Raising a lower bound one three-body moment at a time: 7 electrons in 5 orbitals of BeS⁻ at 2.45 Å

BeS⁻, with its nuclei 2.45 Å apart along z. We keep 7 electrons in 5 localized ROHF/cc-pVDZ orbitals of the doublet, and freeze the other 14. Filled in the mean field: 1 = σ(Be–S), 2 = px(S), 3 = py(S). Half filled: 4 = sp(Be). Empty: 5 = px(Be).

Let a_p and b_p remove an up and a down electron from orbital p, and E_pq = a_p†a_q + b_p†b_q. Then H = Σ h_pq E_pq + ½ Σ (pq|rs) (E_pq E_rs − δ_qr E_ps) is defined by these rounded integrals, with h_pq = h_qp and (pq|rs) = (qp|rs) = (rs|pq). Any others are set to zero. That can drop small repulsion integrals, apart from their mean field, which we add to h. With that and the rounding, this H is only a model of the active space. Energies are in millihartree.
h11 = −2115, h22 = −2038, h33 = −2038, h44 = −1354, h55 = −1371, h14 = 265, h25 = 166
(11|11) = 402, (11|22) = 329, (11|33) = 329, (11|44) = 253, (11|55) = 290, (22|22) = 414, (22|33) = 370, (22|44) = 192, (22|55) = 220, (33|33) = 414, (33|44) = 192, (33|55) = 211, (44|44) = 343, (44|55) = 303, (55|55) = 350
(12|12) = 25, (13|13) = 25, (14|14) = 42, (15|15) = 28, (23|23) = 22, (24|24) = 4, (25|25) = 28, (34|34) = 4, (35|35) = 3, (45|45) = 37
(11|14) = −53, (11|25) = −10, (22|14) = −65, (22|25) = −60, (33|14) = −65, (33|25) = −50, (44|14) = 37, (44|25) = 21, (55|14) = 24, (55|25) = 29
(12|15) = 10, (12|24) = −6, (12|45) = 9, (13|34) = −6, (14|25) = 22, (15|24) = 4, (15|45) = 24, (23|35) = −5, (24|45) = 5

E₀ is the lowest energy of this finite-basis H for N↑ = 4 up and N↓ = 3 down electrons. Write u_p = a_p†a_p and d_p = b_p†b_p for the occupations. ⟨H⟩ is linear in the moments, the expectation values of normal-ordered products, which make up the reduced density matrices (RDMs). As H is real, we can take the state to be real, so that a product and its adjoint have the same moment. Minimizing ⟨H⟩ over all values of the moments that meet a chosen set of necessary conditions is a semidefinite program, and gives a lower bound (the variational 2-RDM method, or bootstrap).

The N-representability conditions that we impose are:
- Sum rules: ⟨(N↑ − 4)X⟩ = ⟨(N↓ − 3)X⟩ = 0, where X is 1, a_p†a_q or b_p†b_q.
- Products of occupations have the moments of some probability distribution over determinants. Any other moment has the box bounds ±0.5.
- The square O†O has ⟨O†O⟩ ≥ 0 for every real combination O of the operators in a chosen basis, so that their moment matrix ⟨A†B⟩ is positive semidefinite. It has a block for each way of changing N↑ and N↓: a†a (with b†b and 1), a†b, b†a, aa, ba, bb, a†a†, a†b†, b†b†, a, b, a† and b†. Complete blocks give the P (pair), Q (hole pair) and G (particle–hole) conditions.

This H is small enough to diagonalize, so we do that first. To make a trial state, we take the main kets of the exact lowest state, and optimize and round their amplitudes. This trial state, which we don't normalize, gives an upper bound. In its kets, pq creates the singlet pair a_p†b_q† + a_q†b_p†, pp creates a_p†b_p†, and a lone p creates a_p†.
ψ = 200|11 22 33 4⟩ + 13|22 33 55 1⟩ − 12|11 24 33 5⟩ + 11|25 33 44 1⟩ − 10|11 33 55 4⟩ − 9|22 33 55 4⟩ − 3|11 33 45 2⟩ + 3|15 33 44 2⟩ − 3|33 44 55 1⟩
Its energy is U ≈ −7320.489, and its correlation energy, counted from its first ket, is 6.5. The orbitals hold 1.99, 1.98, 2.00, 1.00 and 0.03 electrons. By the gap we mean U minus the lower bound, and by a gain or loss a rise or fall of the lower bound.

Let T be a product that moves one or two electrons, and let Π project on a pattern of occupations of some spin orbitals that T leaves alone, its spectators. The Cauchy–Schwarz inequality gives |⟨ΠT⟩| ≤ √(⟨ΠT†T⟩⟨ΠTT†⟩), which is the condition from a 2×2 moment matrix. For T = a1†a2, say, T†T = u2(1 − u1) and TT† = u1(1 − u2). So the right side has the probabilities of the determinants that ΠT acts on and leads to, and our distribution gives both. With one spectator for a T that moves two electrons, or two for a T that moves one, the left sides for all the patterns share a single new three-body moment z: the average of T times the spectators' occupations. Each confines z to an interval, and if the intervals don't meet, the minimizer is ruled out.

We start with these operators in the basis:
Complete blocks: aa, ba, bb, a†a†, a†b†, b†b†
The bound is then −7323.80.

At each step we add one three-body moment with its inequalities. A candidate's conflict is the highest lower end of its intervals minus the lowest upper end, which is never positive in a true state. We work it out for every new moment whose patterns can all occur. Where it is positive, we shortlist the moments with the largest conflicts, the best by a cheap score that uses ψ, and a few at random. We try each candidate by solving again, and keep the best. Those that we show or work through are picked afterwards: the winner, and a random sample of the others. Choices are made before rounding, and ties or very near ties are broken arbitrarily. Gains, losses and computed bounds follow from the rounded gaps, so a very small gain or loss shows as zero. Moments, matrix entries, weights and other diagnostics are each rounded from unrounded values, so they can disagree in the last digits, or show as zero when small. Numbers are computed in floating point unless they are called proved. Proved bounds are rounded outwards, and the windows between them come from the printed numbers, as do percentages. By the minimizer we mean the optimal moments, taken near their analytic centre if they aren't unique.

Step 1. The gap is 3.31. We try 17 candidates, and show 10.
The minimizer's likeliest determinants have these probabilities (and in ψ): u1u2u3u4d1d2d3 0.98 (0.98), u1u2u3u5d3d4d5 0.0085 (0.0000), u1u2u3u4d1d3d4 0.0031 (0.0000), u1u3u4u5d2d3d4 0.0029 (0.0030), u1u3u4u5d1d3d5 0.0027 (0.0025), u1u3u4u5d3d4d5 0.0020 (0.0002), u2u3u4u5d3d4d5 0.0016 (0.0000).
(a) Take T = a4†b2†b4a5 and z = ⟨d5T⟩. The minimizer has ⟨T⟩ = −0.088 (−0.04 in ψ; coefficient 10 in ⟨H⟩, counting every term with this moment).
For d5 = 1, |z| ≤ √(0.0085 × 0) = 0.000.
For d5 = 0, |⟨T⟩ − z| ≤ √(0.000027 × 0.98) = 0.005, so −0.093 ≤ z ≤ −0.083.
The conflict is 0.083, and adding z gains 0.46.
(b) Take T = b1†b2†b5b4 and z = ⟨u5T⟩. The minimizer has ⟨T⟩ = −0.108 (−0.04 in ψ; coefficient 36 in ⟨H⟩).
For u5 = 1, |z| ≤ √(0.012 × 0.0012) = 0.004.
For u5 = 0, |⟨T⟩ − z| ≤ √(0 × 0.98) = 0.000, so −0.108 ≤ z ≤ −0.108.
The conflict is 0.104, and adding z gains 1.61.
Other candidates:
T | spectators | conflict | gain
b1†b4 | u1, d3 | 0.00023 | 0.00
a4†b1†b5a5 | d2 | 0.086 | 0.92
b2†b5 | u2, d4 | 0.038 | 0.14
b2†b5 | u5, d1 | 0.055 | 0.09
b2†b5 | u5, d3 | 0.055 | 0.06
b2†b5 | u5, d4 | 0.055 | 0.09
a4†b2†b4a5 | d1 | 0.083 | 0.46
a2†b4†b2a4 | d5 | 0.0053 | 0.08
We keep T = b1†b2†b5b4 with spectator u5.

Step 2. The gap is 1.703. We try 15 candidates, and show 10.
Take T = a2†a5 and z = ⟨d4d5T⟩. The minimizer has ⟨T⟩ = 0.073 (0.058 in ψ; coefficient 332 in ⟨H⟩), ⟨d4T⟩ = −0.003 (−0.0006 in ψ; coefficient 42 in ⟨H⟩) and ⟨d5T⟩ = −0.004 (−0.0013 in ψ; coefficient 58 in ⟨H⟩).
For d4 = 1 and d5 = 1, |z| ≤ √(0 × 0.0028) = 0.000.
For d4 = 1 and d5 = 0, |⟨d4T⟩ − z| ≤ √(0.0049 × 0) = 0.000, so −0.003 ≤ z ≤ −0.003.
For d4 = 0 and d5 = 1, |⟨d5T⟩ − z| ≤ √(0.0048 × 0) = 0.000, so −0.004 ≤ z ≤ −0.004.
For d4 = 0 and d5 = 0, |⟨T⟩ − ⟨d4T⟩ − ⟨d5T⟩ + z| ≤ √(0.00115 × 0.98) = 0.034, so −0.114 ≤ z ≤ −0.046.
The conflict is 0.046, and adding z gains 0.331.
Other candidates:
T | spectators | conflict | gain
a2†a5 | d1, d2 | 0.047 | 0.326
a2†a5 | d2, d4 | 0.039 | 0.065
b1†b4 | u2, d2 | 0.016 | 0.149
b1†b4 | u5, d5 | 0.052 | 0.211
a1†b1†b2a5 | d3 | 0.0025 | 0.069
b2†b5 | u2, d1 | 0.030 | 0.123
b2†b5 | u4, d4 | 0.0016 | 0.028
b2†b5 | u5, d1 | 0.054 | 0.209
b2†b5 | u5, d4 | 0.054 | 0.206
We keep T = a2†a5 with spectators d4 and d5.

Step 3. The gap is 1.372. We try 15 candidates, and show 10.
(a) Take T = a4†b1†b5a5 and z = ⟨d2T⟩. The minimizer has ⟨T⟩ = −0.075 (−0.064 in ψ; coefficient 48 in ⟨H⟩).
For d2 = 1, |z| ≤ √(0.00041 × 0.98) = 0.020.
For d2 = 0, |⟨T⟩ − z| ≤ √(0 × 0) = 0.000, so −0.075 ≤ z ≤ −0.075.
The conflict is 0.055, and adding z gains 0.189.
(b) Take T = a4†b1†b5a5 and z = ⟨d3T⟩. The minimizer has ⟨T⟩ = −0.075 (−0.064 in ψ; coefficient 48 in ⟨H⟩).
For d3 = 1, |z| ≤ √(0.00040 × 0.98) = 0.020.
For d3 = 0, |⟨T⟩ − z| ≤ √(0.0000017 × 0) = 0.000, so −0.075 ≤ z ≤ −0.075.
The conflict is 0.055, and adding z gains 0.168.
Other candidates:
T | spectators | conflict | gain
b1†b4 | u4, d2 | 0.040 | 0.065
b1†b4 | u4, d5 | 0.040 | 0.102
b1†b4 | u5, d5 | 0.047 | 0.180
a2†b1†b4a5 | d2 | 0.066 | 0.229
a2†b1†b4a5 | d5 | 0.066 | 0.229
b2†b5 | u4, d1 | 0.024 | 0.100
a2†b2†b5a5 | d1 | 0.036 | 0.201
a2†b4†b2a4 | d3 | 0.0039 | 0.014
We keep T = a2†b1†b4a5 with spectator d2.

Step 4. The gap is 1.143. We try 15 candidates, and show 6.
The minimizer's likeliest determinants have these probabilities (and in ψ): u1u2u3u4d1d2d3 0.98 (0.98), u1u3u4u5d1d2d3 0.0043 (0.0035), u1u3u4u5d2d3d4 0.0037 (0.0030), u1u3u4u5d1d3d5 0.0032 (0.0025), u1u2u3u5d3d4d5 0.0031 (0.0000), u1u2u3u4d3d4d5 0.0024 (0.0016), u2u3u4u5d2d3d5 0.0022 (0.0020).
(a) Take T = a2†b1†b2a4 and z = ⟨d5T⟩. The minimizer has ⟨T⟩ = 0.0036 (0.0024 in ψ; coefficient −12 in ⟨H⟩).
For d5 = 1, |z| ≤ √(0 × 0.00040) = 0.0000.
For d5 = 0, |⟨T⟩ − z| ≤ √(0.0037 × 0) = 0.0000, so 0.0036 ≤ z ≤ 0.0036.
The conflict is 0.0036, and adding z gains 0.059.
(b) Take T = a4†b1†b5a5 and z = ⟨d2T⟩. The minimizer has ⟨T⟩ = −0.075 (−0.064 in ψ; coefficient 48 in ⟨H⟩).
For d2 = 1, |z| ≤ √(0.00206 × 0.98) = 0.045.
For d2 = 0, |⟨T⟩ − z| ≤ √(0.0031 × 0.00023) = 0.001, so −0.076 ≤ z ≤ −0.074.
The conflict is 0.029, and adding z gains 0.132.
Other candidates:
T | spectators | conflict | gain
b1†b4 | u1, d5 | 0.00070 | 0.027
b1†b4 | u2, d2 | 0.014 | 0.079
b1†b4 | u2, d5 | 0.014 | 0.079
b2†b5 | u2, d4 | 0.0092 | 0.061
We keep T = a4†b1†b5a5 with spectator d2.

Step 5. The gap is 1.011. We try 14 candidates, and show 6.
Take T = b1†b4 and z = ⟨u5d5T⟩. The minimizer has ⟨T⟩ = 0.039 (0.00 in ψ; coefficient 530 in ⟨H⟩), ⟨u5T⟩ = −0.004 (−0.00397 in ψ; coefficient 48 in ⟨H⟩) and ⟨d5T⟩ = −0.003 (−0.0013 in ψ; coefficient 0 in ⟨H⟩).
For u5 = 1 and d5 = 1, |z| ≤ √(0.0011 × 0.0022) = 0.002.
For u5 = 1 and d5 = 0, |⟨u5T⟩ − z| ≤ √(0.0034 × 0.0035) = 0.003, so −0.007 ≤ z ≤ −0.001.
For u5 = 0 and d5 = 1, |⟨d5T⟩ − z| ≤ √(0.0026 × 0.00019) = 0.001, so −0.004 ≤ z ≤ −0.002.
For u5 = 0 and d5 = 0, |⟨T⟩ − ⟨u5T⟩ − ⟨d5T⟩ + z| ≤ √(0 × 0.98) = 0.000, so −0.046 ≤ z ≤ −0.046.
The conflict is 0.044, and adding z gains 0.139.
Other candidates:
T | spectators | conflict | gain
a1†a4 | d1, d2 | 0.0039 | 0.212
a1†b1†b2a2 | d4 | 0.00032 | 0.011
b2†b5 | u5, d4 | 0.023 | 0.070
a1†b2†b4a5 | d1 | 0.019 | 0.033
a1†b2†b4a5 | d5 | 0.019 | 0.033
We keep T = a1†a4 with spectators d1 and d2.

Step 6. The gap is 0.799. We try 14 candidates, and show 6.
Take T = b2†b5 and z = ⟨u5d1T⟩. The minimizer has ⟨T⟩ = 0.036 (0.011 in ψ; coefficient 332 in ⟨H⟩), ⟨u5T⟩ = −0.005 (−0.0038 in ψ; coefficient 58 in ⟨H⟩) and ⟨d1T⟩ = 0.040 (0.012 in ψ; coefficient −40 in ⟨H⟩).
For u5 = 1 and d1 = 1, |z| ≤ √(0.0030 × 0.0040) = 0.003.
For u5 = 1 and d1 = 0, |⟨u5T⟩ − z| ≤ √(0.0018 × 0.0043) = 0.003, so −0.008 ≤ z ≤ −0.002.
For u5 = 0 and d1 = 1, |⟨d1T⟩ − z| ≤ √(0.00015 × 0.98) = 0.012, so 0.028 ≤ z ≤ 0.052.
For u5 = 0 and d1 = 0, |⟨T⟩ − ⟨u5T⟩ − ⟨d1T⟩ + z| ≤ √(0.0028 × 0) = 0.000, so −0.001 ≤ z ≤ −0.001.
The conflict is 0.030, and adding z gains 0.125.
Other candidates:
T | spectators | conflict | gain
b1†b4 | u2, d2 | 0.013 | 0.100
b1†b4 | u5, d2 | 0.036 | 0.115
a1†b1†b5a5 | d3 | 0.0081 | 0.028
a1†b1†b5a5 | d4 | 0.013 | 0.053
b2†b5 | u2, d4 | 0.031 | 0.105
We keep T = b2†b5 with spectators u5 and d1.

Step 7. The gap is 0.674. We try 13 candidates, and show 8.
The minimizer's likeliest determinants have these probabilities (and in ψ): u1u2u3u4d1d2d3 0.98 (0.98), u1u2u3u5d2d3d5 0.0045 (0.0041), u1u3u4u5d1d2d3 0.0043 (0.0035), u1u3u4u5d2d3d4 0.0035 (0.0030), u1u3u4u5d1d3d5 0.0027 (0.0025), u1u2u3u4d3d4d5 0.0022 (0.0016), u2u3u4u5d2d3d5 0.0010 (0.0020).
(a) Take T = b1†b4 and z = ⟨u5d2T⟩. The minimizer has ⟨T⟩ = 0.033 (0.00 in ψ; coefficient 530 in ⟨H⟩), ⟨u5T⟩ = −0.004 (−0.0040 in ψ; coefficient 48 in ⟨H⟩) and ⟨d2T⟩ = 0.036 (0.00 in ψ; coefficient −118 in ⟨H⟩).
For u5 = 1 and d2 = 1, |z| ≤ √(0.0044 × 0.0043) = 0.004.
For u5 = 1 and d2 = 0, |⟨u5T⟩ − z| ≤ √(0.0016 × 0.0027) = 0.002, so −0.006 ≤ z ≤ −0.002.
For u5 = 0 and d2 = 1, |⟨d2T⟩ − z| ≤ √(0.000040 × 0.98) = 0.006, so 0.030 ≤ z ≤ 0.042.
For u5 = 0 and d2 = 0, |⟨T⟩ − ⟨u5T⟩ − ⟨d2T⟩ + z| ≤ √(0.0022 × 0.00046) = 0.001, so −0.002 ≤ z ≤ 0.000.
The conflict is 0.032, and adding z gains 0.070.
(b) Take T = a1†b2†b4a5 and z = ⟨d1T⟩. The minimizer has ⟨T⟩ = −0.0173 (−0.0147 in ψ; coefficient 8 in ⟨H⟩).
For d1 = 1, |z| ≤ √(0.0000216 × 0.98) = 0.0046.
For d1 = 0, |⟨T⟩ − z| ≤ √(0.00034 × 0) = 0.0000, so −0.0173 ≤ z ≤ −0.0173.
The conflict is 0.0127, and adding z gains 0.044.
Other candidates:
T | spectators | conflict | gain
b1†b4 | u2, d2 | 0.010 | 0.026
b1†b4 | u4, d3 | 0.0015 | 0.047
b1†b4 | u5, d5 | 0.031 | 0.070
a1†b1†b5a5 | d4 | 0.014 | 0.045
b2†b5 | u2, d1 | 0.00075 | 0.001
a4†b2†b4a5 | d1 | 0.012 | 0.035
We keep T = b1†b4 with spectators u5 and d2.

Step 8. The gap is 0.604. We try 15 candidates, and show 10.
(a) Take T = b1†b4 and z = ⟨u4d5T⟩. The minimizer has ⟨T⟩ = 0.01195 (−0.005 in ψ; coefficient 530 in ⟨H⟩), ⟨u4T⟩ = 0.01014 (−0.005 in ψ; coefficient 74 in ⟨H⟩) and ⟨d5T⟩ = −0.00315 (−0.0013 in ψ; coefficient 0 in ⟨H⟩).
For u4 = 1 and d5 = 1, |z| ≤ √(0.002922 × 0.00327) = 0.00309.
For u4 = 1 and d5 = 0, |⟨u4T⟩ − z| ≤ √(0.004546 × 0.9819) = 0.06681, so −0.05667 ≤ z ≤ 0.07695.
For u4 = 0 and d5 = 1, |⟨d5T⟩ − z| ≤ √(0.0010 × 0) = 0.00000, so −0.00315 ≤ z ≤ −0.00315.
For u4 = 0 and d5 = 0, |⟨T⟩ − ⟨u4T⟩ − ⟨d5T⟩ + z| ≤ √(0 × 0) = 0.00000, so −0.00496 ≤ z ≤ −0.00496.
The conflict is 0.00187, and adding z gains 0.075.
(b) Take T = a2†b2†b5a5 and z = ⟨d1T⟩. The minimizer has ⟨T⟩ = −0.0553 (−0.049 in ψ; coefficient 56 in ⟨H⟩).
For d1 = 1, |z| ≤ √(0.002734 × 0.978) = 0.0517.
For d1 = 0, |⟨T⟩ − z| ≤ √(0.00040 × 0.00026) = 0.0003, so −0.0556 ≤ z ≤ −0.0550.
The conflict is 0.0033, and adding z gains 0.037.
Other candidates:
T | spectators | conflict | gain
b1†b4 | u4, d3 | 0.0018 | 0.071
a1†b1†b5a5 | d3 | 0.010 | 0.028
a1†b1†b5a5 | d4 | 0.017 | 0.058
a2†b1†b2a4 | d3 | 0.00084 | 0.023
a1†b2†b4a5 | d1 | 0.014 | 0.051
a2†b2†b5a5 | d4 | 0.0033 | 0.037
a4†b2†b4a5 | d5 | 0.013 | 0.039
a4†b5†b4a5 | d1 | 0.0024 | 0.074
We keep T = b1†b4 with spectators u4 and d5.

Step 9. The gap is 0.529. We try 15 candidates, and show 8.
(a) Take T = a1†b1†b5a5 and z = ⟨d4T⟩. The minimizer has ⟨T⟩ = −0.0446 (−0.0441 in ψ; coefficient 56 in ⟨H⟩).
For d4 = 1, |z| ≤ √(0.00040 × 0.000031) = 0.0001.
For d4 = 0, |⟨T⟩ − z| ≤ √(0.000961 × 0.978) = 0.0307, so −0.0753 ≤ z ≤ −0.0139.
The conflict is 0.0138, and adding z gains 0.037.
(b) Take T = a4†b5†b4a5 and z = ⟨d3T⟩. The minimizer has ⟨T⟩ = −0.0031 (−0.0007 in ψ; coefficient 74 in ⟨H⟩).
For d3 = 1, |z| ≤ √(0.00081 × 0.00040) = 0.0006.
For d3 = 0, |⟨T⟩ − z| ≤ √(0.00065 × 0) = 0.0000, so −0.0031 ≤ z ≤ −0.0031.
The conflict is 0.0025, and adding z gains 0.067.
Other candidates:
T | spectators | conflict | gain
a1†a4 | d1, d4 | 0.0014 | 0.046
a2†a5 | d1, d4 | 0.00028 | 0.001
b2†b5 | u2, d4 | 0.0014 | 0.002
a2†b2†b5a5 | d1 | 0.0030 | 0.017
a4†b2†b4a5 | d1 | 0.011 | 0.032
a4†b2†b4a5 | d5 | 0.011 | 0.033
We keep T = a4†b5†b4a5 with spectator d3.

Step 10. The gap is 0.462. We try 14 candidates, and show 9.
The minimizer's likeliest determinants have these probabilities (and in ψ): u1u2u3u4d1d2d3 0.98 (0.98), u1u3u4u5d1d2d3 0.0043 (0.0035), u1u2u3u5d2d3d5 0.0042 (0.0041), u1u3u4u5d2d3d4 0.0034 (0.0030), u1u3u4u5d1d3d5 0.0027 (0.0025), u1u2u3u4d3d4d5 0.0020 (0.0016), u1u2u3u5d1d3d4 0.0011 (0.0020).
(a) Take T = a1†b2†b4a5 and z = ⟨d1T⟩. The minimizer has ⟨T⟩ = −0.0182 (−0.015 in ψ; coefficient 8 in ⟨H⟩).
For d1 = 1, |z| ≤ √(0.0000420 × 0.98) = 0.0064.
For d1 = 0, |⟨T⟩ − z| ≤ √(0.00039 × 0) = 0.0000, so −0.0182 ≤ z ≤ −0.0182.
The conflict is 0.0118, and adding z gains 0.045.
(b) Take T = a1†b5†b4a5 and z = ⟨d2T⟩. The minimizer has ⟨T⟩ = −0.0035 (−0.0002 in ψ; coefficient 48 in ⟨H⟩).
For d2 = 1, |z| ≤ √(0.00065 × 0.000012) = 0.0001.
For d2 = 0, |⟨T⟩ − z| ≤ √(0.000027 × 0.00035) = 0.0001, so −0.0036 ≤ z ≤ −0.0034.
The conflict is 0.0033, and adding z gains 0.113.
Other candidates:
T | spectators | conflict | gain
a1†b1†b2a2 | d4 | 0.00074 | 0.040
a1†b1†b5a5 | d3 | 0.0077 | 0.011
a1†b1†b5a5 | d4 | 0.013 | 0.041
b2†b5 | u2, d4 | 0.0013 | 0.001
a1†b2†b4a2 | d1 | 0.00083 | 0.011
a4†b2†b4a5 | d5 | 0.0088 | 0.026
a1†b5†b4a5 | d3 | 0.0031 | 0.105
We keep T = a1†b5†b4a5 with spectator d2.

Step 11. The gap is 0.349. We try 14 candidates, and show 8.
(a) Take T = a1†b1†b5a5 and z = ⟨d3T⟩. The minimizer has ⟨T⟩ = −0.0437 (−0.0441 in ψ; coefficient 56 in ⟨H⟩).
For d3 = 1, |z| ≤ √(0.001721 × 0.979) = 0.0410.
For d3 = 0, |⟨T⟩ − z| ≤ √(0 × 0) = 0.0000, so −0.0437 ≤ z ≤ −0.0437.
The conflict is 0.0027, and adding z gains 0.005.
(b) Take T = a2†b2†b5a5 and z = ⟨d4T⟩. The minimizer has ⟨T⟩ = −0.05196 (−0.0490 in ψ; coefficient 56 in ⟨H⟩).
For d4 = 1, |z| ≤ √(0.000189 × 0.00031) = 0.00024.
For d4 = 0, |⟨T⟩ − z| ≤ √(0.002588 × 0.9791) = 0.05034, so −0.10230 ≤ z ≤ −0.00162.
The conflict is 0.00138, and adding z gains 0.007.
Other candidates:
T | spectators | conflict | gain
b1†b4 | u2, d2 | 0.00050 | 0.004
b2†b5 | u2, d4 | 0.0010 | 0.000
a1†b2†b4a5 | d1 | 0.0082 | 0.026
a1†b2†b4a5 | d5 | 0.0082 | 0.026
a4†b2†b4a5 | d1 | 0.0072 | 0.027
a4†b2†b4a5 | d5 | 0.0071 | 0.027
We keep T = a4†b2†b4a5 with spectator d1.

With 11 three-body moments, the bound is −7320.811 and the gap is 0.322. We stop here to keep the program small. This is what each of the earlier moments is now worth:
T | spectators | gain when added | loss if removed now
b1†b2†b5b4 | u5 | 1.61 | 0.433
a2†a5 | d4, d5 | 0.331 | 0.341
a2†b1†b4a5 | d2 | 0.229 | 0.274
a4†b1†b5a5 | d2 | 0.132 | 0.077
a1†a4 | d1, d2 | 0.212 | 0.355
b2†b5 | u5, d1 | 0.125 | 0.031
b1†b4 | u5, d2 | 0.070 | 0.092
b1†b4 | u4, d5 | 0.075 | 0.047
a4†b5†b4a5 | d3 | 0.067 | 0.142
a1†b5†b4a5 | d2 | 0.113 | 0.113
For comparison, complete P, Q and G conditions with our distribution over determinants but none of these inequalities would leave a gap of 0.055. Adding the T1 and T2 conditions as well, ⟨O†O + OO†⟩ ≥ 0 for every cubic O, would leave 0.052.

The sum-of-squares certificate for the conditions that we chose, rounded to rational numbers and verified in exact arithmetic, proves E₀ ≥ −7320.811.

With the trial state, we have proved −7320.811 ≤ E₀ ≤ −7320.488, a window of 0.323, or 5.0% of ψ's correlation energy. Our earlier diagonalization gave E₀ ≈ −7320.541, so the lower bound is off by 0.270 and the upper by 0.053.